3 + 4 unequal charges on the sphere S² with the logarithmic repulsion −ln r

7 classical particles lie on the unit sphere in ℝ³: 3 of kind A with charge q = 1 and 4 of kind B with charge q = 2. A pair at chord distance r has the energy qq′ times −ln r. Enclose the lowest total energy E₀.

Bounds are rounded outwards (lower ones down, upper ones up). Unless stated otherwise, gaps come from the printed bounds.

With t = x·y = 1 − r²/2, two unit charges have f(t) = −½ ln(2 − 2t). The zonal polynomials of S² are P₁ = t, P₂ = (3t² − 1)/2, P₃ = (5t³ − 3t)/2, P₄ = (35t⁴ − 30t² + 3)/8, … By the addition theorem, Σ_ij z_i z_j P_k(t_ij) ≥ 0 for any weights z.

First take z = q. Then any h = Σ c_k P_k ≤ f with c₁, c₂, … ≥ 0 gives E₀ ≥ [121c₀ − 19h(1)]/2, as Σq = 11 and Σq² = 19. That is the Delsarte–Yudin problem for M = 121/19 ≈ 6.368 equal particles. If their low multipoles vanished, a particle's partners would have Σ t^j = M⟨t^j⟩ − 1, with the uniform average ⟨t^j⟩, that is −1, 1.1228, −1, 0.2737, … The best h of degree m touches f at the nodes t of their Gauss or Radau rule, with weights w, and proves 9.5 Σ w f. The table uses the unrounded t and w.
m | t (w) | f(t) | lower bound
1 | −0.186 (5.37) | −0.4320 | −22.04
2 | −1 (1.12), 0.028 (4.25) | −0.6931, −0.3323 | −20.786
3 | −0.902 (1.36), 0.057 (4) | −0.6680, −0.3170 | −20.715

A single h touches f at the same t for all pairs, whatever their charges. Instead give pairs of the kinds a and b their own h_ab = c_ab + Σ G_k[a, b] P_k ≤ f. If the matrices G_k are positive semidefinite, each multipole term T_k = ½ Σ_ij q_i q_j G_k[a_i, a_j] P_k(t_ij) is nonnegative, and E is a constant plus Σ_pairs qq′(f − h_ab) + Σ T_k. A certificate of degree 3, checked in interval arithmetic, is
h_AA = −0.24767 + 0.6185 P₁ + 0.2308 P₂ + 0.0749 P₃
h_AB = −0.26508 + 0.5614 P₁ + 0.1658 P₂ + 0.0334 P₃
h_BB = −0.28785 + 0.5096 P₁ + 0.1192 P₂ + 0.0149 P₃
The G_k pass an exact positivity test, with determinants 1.8×10⁻⁵, 2.2×10⁻⁵, 4.5×10⁻⁷. The constant is qq′c_ab for each pair, less ½q² Σ_k G_k[a, a] for each particle:
E₀ ≥ 3 × (−0.24767) + 24 × (−0.26508) + 24 × (−0.28785) − 1.5 × 0.9242 − 8 × 0.6437 = −20.54923.

Semidefinite programs give the best certificates. The middle columns are the dual optimum's nearest shell with at least 0.05 partners, as t (partners), and are uncertified.
degree | A around A | A around B | B around B | lower bound | seconds
1 | −0.02 (2) | −0.133 (3) | −0.259 (3) | −21.98 | 0.08
2 | 0.295 (2) | 0.112 (2.11) | −0.109 (2.64) | −20.689 | 0.1
3 | 0.489 (0.77) | 0.175 (2.28) | −0.126 (2.43) | −20.5445 | 0.1
4 | 0.489 (0.77) | 0.175 (2.28) | −0.126 (2.43) | −20.5445 | 0.2
7 | 0.475 (0.79) | 0.17 (2.29) | −0.103 (2.31) | −20.5401 | 0.3
14 | 0.478 (0.82) | 0.17 (2.27) | −0.103 (2.33) | −20.5399 | 0.6

The best of 800 numerical descents (point group C2v) has its nearest pairs in these ranges (up to four in a row).
pairs | t (partners) | energy of all such pairs
A around A | 0.5 (1.33), −0.49 (0.67) | −0.53750
A around B | 0.26 (0.5), 0.14 (0.5), 0.07 (1), −0.7 (0.5) | −9.51937
B around B | −0.01 (0.5), −0.1 (2), −0.96 (0.5) | −10.46111
So −20.5399 ≤ E₀ ≤ −20.5179. Relative to the correlation energy (the 10.67 saved over random positions), the gap is 1.8% with a single h of degree 3, and with matrices 14% at degree 1, 1.6% at 2, 0.25% at 3, 0.25% at 4, 0.21% at 7 and 0.21% at 14.

From unrounded values, the last gap comes from f − h on AB pairs (35%), f − h on AA pairs (16%), T₂ (15%), T₅ (13%) and other terms, each no larger (21% in all). In the degree-14 certificate, the top eigenvectors of G₁, G₂, …, times the charges, weight a B 1.81, 1.42, 0.85 times as much as an A, against the charge ratio 2.